A strict-correlation bound on the ground state of three electrons hopping on 10 sites of a square lattice

A finite lattice model has three spin-polarized electrons, at most one per site. The sites are A (0,0), B (1,0), C (2,0), D (0,1), E (1,1), F (2,1), G (3,1), H (1,2), J (2,2), K (3,2):

  A B C
  D E F G
    H J K

The Coulomb pair energy 36/r is rounded to w = 36, 25, 18, 16, 13, 12, 11, 10 at squared distances r² = 1, 2, 4, 5, 8, 9, 10, 13. An attraction −w to B (−50 on the site itself) gives the rounded site energies v = A −36, B −50, C −36, D −25, E −36, F −25, G −16, H −18, J −16, K −13. With n_i counting the particles on site i, the Hamiltonian is Ĥ = T + Σ v_i n_i + W, where W is the total repulsion and T hops with amplitude −t = −2 along the bonds AB, AD, BC, BE, CF, DE, EF, EH, FG, FJ, GK, HJ, JK. E₀ is its lowest eigenvalue.

Bounds are rounded outwards (lower ones down, upper ones up). Gaps come from the printed numbers.

The pair energies are
   B  C  D  E  F  G  H  J  K
A 36 18 36 25 16 11 16 13 10
B    36 25 36 25 16 18 16 13
C       16 25 36 25 16 18 16
D          36 18 12 25 16 11
E             36 18 36 25 16
F                36 25 36 25
G                   16 25 36
H                      36 18
J                         36

Upper bounds. Without hopping, the best configuration (list of occupied sites) is ACK, with repulsion 18 + 10 + 16 = 44 and site energy −85, so E₀ ≤ −41. A trial vector from diagonalizing 120 states gives E₀ ≤ −46.06, with ⟨n⟩ = A 0.83, B 0.51, C 0.49, D 0.14, E 0.04, F 0.03, G 0.13, H 0.06, J 0.21, K 0.55 (rounding makes them total 2.99). Gaps are relative to the 5.06 that hopping gains.

Lower bounds. For any potential u, Ĥ = (T + Σ (v_i + u_i) n_i) + (W − Σ u_i n_i). The first part describes free fermions, and is at least the sum of its lowest filled levels, which are rounded down here. The second is classical, and is at least its minimum over the 120 configurations.
1. Take u = 0. The filled levels sum to −50.84 − 36.64 − 36.36 = −123.84. The classical minimum is 43, at AGH (tied with CDK). So E₀ ≥ −80.84 (gap 687%).
2. Take u = −v, which leaves bare hopping. The filled levels sum to −5.67 − 3.67 − 2.00 = −11.34. The classical minimum is 44 − 85 = −41, at ACK. So E₀ ≥ −52.34 (gap 124%).
3. Take the mean field of the trial occupations, Σ_{j≠i} w_ij ⟨n_j⟩, rounded and shifted: u = (5, 28, 15, 26, 37, 36, 20, 17, 18, 0). The filled levels sum to −31.57 − 23.41 − 19.45 = −74.43. The classical minimum is 68 − 90 = −22, at BDF. So E₀ ≥ −96.43 (gap 995%).
4. Maximize over u, which is Kohn–Sham theory with the strictly correlated functional, and round: u = (19, 35, 21, 10, 24, 19, 4, 6, 5, 0). The filled levels sum to −19.73 − 16.83 − 15.94 = −52.50. The classical minimum is 77 − 73 = 4, at ABF (tied with ACE, ACH, ACJ, ACK, BDF, BDG and BDK). So E₀ ≥ −48.50 (gap 48%).

Before u is rounded, mixtures of the free ground states and of the classical minima share one density, A 0.63, B 0.44, C 0.56, D 0.37, E 0.18, F 0.07, G 0.13, H 0.14, J 0.19, K 0.28 (uncertified; rounding makes them total 2.99). The determinant of the filled levels is itself a trial state, with energy at most −40.8. The gap of 2.44 has two sources: the trial vector lies 1.23 above step 4's sum of levels and 1.21 above its classical minimum. Eight of the vector's likeliest configurations are
configuration | repulsion W | Σu | W − Σu above its minimum | probability
ACK | 18 + 10 + 16 = 44 | 40 | 0 | 0.237
ABK | 36 + 10 + 13 = 59 | 54 | 1 | 0.206
ACJ | 18 + 13 + 18 = 49 | 45 | 0 | 0.117
ABG | 36 + 11 + 16 = 63 | 58 | 1 | 0.074
BDK | 25 + 13 + 11 = 49 | 45 | 0 | 0.070
ABJ | 36 + 13 + 16 = 65 | 59 | 2 | 0.065
ACH | 18 + 16 + 16 = 50 | 46 | 0 | 0.047
BDG | 25 + 16 + 12 = 53 | 49 | 0 | 0.030

Changing the hopping, with u optimized anew and each gap relative to that hopping's gain:
t | E₀ ≥, with u = 0 | E₀ ≥, best u | E₀ ≤ | gap
1 | −79.5 | −43.87 | −42.67 | 72%
2 | −80.9 | −48.50 | −46.06 | 48%
8 | −100.8 | −79.47 | −73.60 | 18%
20 | −161.2 | −144.42 | −137.05 | 7.7%
80 | −495.8 | −480.97 | −472.18 | 2.0%